Contact forces on a line: energy bounds for ABC with masses 2 : 1 : 2

Particles on a continuous line, at zero total momentum, have H = Σpᵢ²/2mᵢ − Σgᵢⱼ δ(xᵢ − xⱼ), with ħ = 1, masses m_A = 2, m_B = 1 and m_C = 2, and couplings g_AC = 2, g_BC = 2 and g_AB = 1, 2 or 5. Bound the bottom E of the spectrum of ABC, and test its stability.

Bounds given as decimals are rounded outwards (lower ones down, upper ones up), and decimal values of ε down. Percentages come from the printed numbers.

Pairs. If the kinetic energy is shared out as Σaᵢⱼpᵢⱼ², with pᵢⱼ conjugate to xᵢ − xⱼ, each attractive pair contributes at least −g²/4a. With μ the reduced mass, the naive a = 1/(4μ) drops the pairs' overall motion, and Hall and Post's a = (mᵢ + mⱼ)/(2μΣm) does not. Their optimized version also mixes spectators' momenta into each pᵢⱼ (particles are numbered alphabetically). Percentages are gaps to the best upper bound, relative to its size.
For g_AB = 1, the attractive pairs AB, AC and BC get a = (3/8, 1/4, 3/8) and E ≥ −2/3 − 4 − 8/3 = −22/3 (61%), or a = (9/20, 2/5, 9/20) and E ≥ −5/9 − 5/2 − 20/9 = −95/18 (16%). With p₁₂ = (p₁ − p₂)/2 + (1/6)p₃, p₁₃ = (p₁ − p₃)/2 − (1/10)p₂ and p₂₃ = (p₂ − p₃)/2 − (1/4)p₁, the shares can be a = (0.28125, 0.43402, 0.55555), rounded down, and E ≥ −4.993 (9.3%).
For g_AB = 2, the attractive pairs AB, AC and BC get a = (3/8, 1/4, 3/8) and E ≥ −8/3 − 4 − 8/3 = −28/3 (51%), or a = (9/20, 2/5, 9/20) and E ≥ −20/9 − 5/2 − 20/9 = −125/18 (12%). With p₁₂ = (p₁ − p₂)/2 + (1/7)p₃, p₁₃ = (p₁ − p₃)/2 and p₂₃ = (p₂ − p₃)/2 − (1/7)p₁, the shares can be a = (0.4631, 0.3818, 0.4631), rounded down, and E ≥ −6.938 (12%).
For g_AB = 5, the attractive pairs AB, AC and BC get a = (3/8, 1/4, 3/8) and E ≥ −50/3 − 4 − 8/3 = −70/3 (62%), or a = (9/20, 2/5, 9/20) and E ≥ −125/9 − 5/2 − 20/9 = −335/18 (29%). With p₁₂ = (p₁ − p₂)/2 + (3/22)p₃, p₁₃ = (p₁ − p₃)/2 + (3/14)p₂ and p₂₃ = (p₂ − p₃)/2 + (3/34)p₁, the shares can be a = (0.67031, 0.29846, 0.32627), rounded down, and E ≥ −15.74 (9.2%).

Orderings. Cut space into the orderings of the particles, and split each contact's g into shares y and y′ for the two orderings that meet there. In one ordering, give the particles numbers u that step up by y from left to right. Completing the squares |∂ᵢΨ + 2mᵢuᵢΨ|², with Σmu shifted to 0, absorbs those shares and leaves the energy ε = −2[Σmu² − (Σmu)²/Σm], so E ≥ min ε. One choice is y = g/2. Another is Barta's, 2mᵢuᵢ = −∂ᵢ ln ψ for ψ = exp(−Σκᵢⱼ|xᵢ − xⱼ|) with κ = μg, and then ε is ψ's local energy. Mirror images are counted together.
For g_AB = 1, κ = 2/3 (AB), 2 (AC) and 4/3 (BC).
ordering | ε for y = g/2 | 2mu from ψ | its ε
ABC | −23/5 | −8/3, −2/3, 10/3 | −43/9
ACB | −28/5 | −8/3, 2/3, 2 | −35/9
BAC | −18/5 | −2, −4/3, 10/3 | −47/9
Halving is limited by ACB, where u = (0, 1, 2) and E ≥ −2[6 − 4²/5] = −28/5 (23%). Barta's choice is limited by BAC, and gives E ≥ −47/9 (14%).
For g_AB = 2, κ = 4/3 (AB), 2 (AC) and 4/3 (BC).
ordering | ε for y = g/2 | 2mu from ψ | its ε
ABC | −8 | −10/3, 0, 10/3 | −50/9
ACB | −28/5 | −10/3, 2/3, 8/3 | −58/9
BAC | −28/5 | −8/3, −2/3, 10/3 | −58/9
Halving is limited by ABC, where u = (0, 1, 2) and E ≥ −2[9 − 5²/5] = −8 (29%). Barta's choice is limited by ACB, and gives E ≥ −58/9 (4.0%).
For g_AB = 5, κ = 10/3 (AB), 2 (AC) and 4/3 (BC).
ordering | ε for y = g/2 | 2mu from ψ | its ε
ABC | −127/5 | −16/3, 2, 10/3 | −107/9
ACB | −28/5 | −16/3, 2/3, 14/3 | −163/9
BAC | −82/5 | −14/3, 4/3, 10/3 | −127/9
Halving is limited by ABC, where u = (0, 5/2, 7/2) and E ≥ −2[123/4 − (19/2)²/5] = −127/5 (76%). Barta's choice is limited by ACB, and gives E ≥ −163/9 (26%).

Best shares. Maximizing min ε, with y + y′ ≥ g at each contact, is a convex problem, whose solution is rounded here. The last column compares its multipliers with the orderings' probabilities in the best one-term trial state, each rounded so that they add up to 1. For g_AB = 1:
ordering | y | ε | probability
ABC | 0.365, 1.11 | −4.574 | 0.255 / 0.247
ACB | 0.915, 0.89 | −4.580 | 0.385 / 0.407
BAC | 0.635, 1.085 | −4.573 | 0.360 / 0.346
So E ≥ −4.580, and with six decimals in y, E ≥ −4.5756 (0.17%, 0.05 s).
For g_AB = 2:
ordering | y | ε | probability
ABC | 0.88, 0.88 | −6.196 | 0.269 / 0.276
ACB | 1, 1.12 | −6.200 | 0.366 / 0.362
BAC | 1.12, 1 | −6.200 | 0.365 / 0.362
So E ≥ −6.200, and with six decimals in y, E ≥ −6.1981 (0.055%, 0.01 s).
For g_AB = 5:
ordering | y | ε | probability
ABC | 2.411, 0.067 | −14.48 | 0.310 / 0.338
ACB | 1.345, 1.933 | −14.48 | 0.299 / 0.265
BAC | 2.589, 0.655 | −14.47 | 0.391 / 0.397
So E ≥ −14.48, and with six decimals in y, E ≥ −14.475 (0.38%, 0.02 s).

Upper bounds. The state exp(−Σ c × gap between neighbours) is continuous if each rate c depends only on the two groups that the gap separates, and an ordering then has weight Π1/c, as does its mirror image.
For g_AB = 1, ψ has c = 8/3 (A|BC), 2 (B|AC) and 10/3 (C|AB), and the weighted mean of its ε gives E ≤ −41/9. Rates (2.8, 2, 3.3) give −4.5608, and a sum of six such terms gives −4.5678 (0.7 s).
For g_AB = 2, ψ has c = 10/3 (A|BC), 8/3 (B|AC) and 10/3 (C|AB), and the weighted mean of its ε gives E ≤ −130/21. Rates (3.4, 2.6, 3.4) give −6.1923, and a sum of six such terms gives −6.1947 (0.7 s).
For g_AB = 5, ψ has c = 16/3 (A|BC), 14/3 (B|AC) and 10/3 (C|AB), and the weighted mean of its ε gives E ≤ −43/3. Rates (5.4, 4.6, 3.6) give −14.384, and a sum of six such terms gives −14.420 (1.5 s).

Result. The same method bounds the fragments, whose energies are the break-up thresholds. For g_AB = 1, −4.5756 ≤ E ≤ −4.5678. The thresholds obey E(AC) ≥ −2, E(BC) ≥ −4/3 and E(AB) ≥ −1/3, so ABC is stable by at least 2.5. For g_AB = 2, −6.1981 ≤ E ≤ −6.1947. The thresholds obey E(AC) ≥ −2, E(AB) ≥ −4/3 and E(BC) ≥ −4/3, so ABC is stable by at least 4.1. For g_AB = 5, −14.475 ≤ E ≤ −14.420. The thresholds obey E(AB) ≥ −25/3, E(AC) ≥ −2 and E(BC) ≥ −4/3, so ABC is stable by at least 6.0.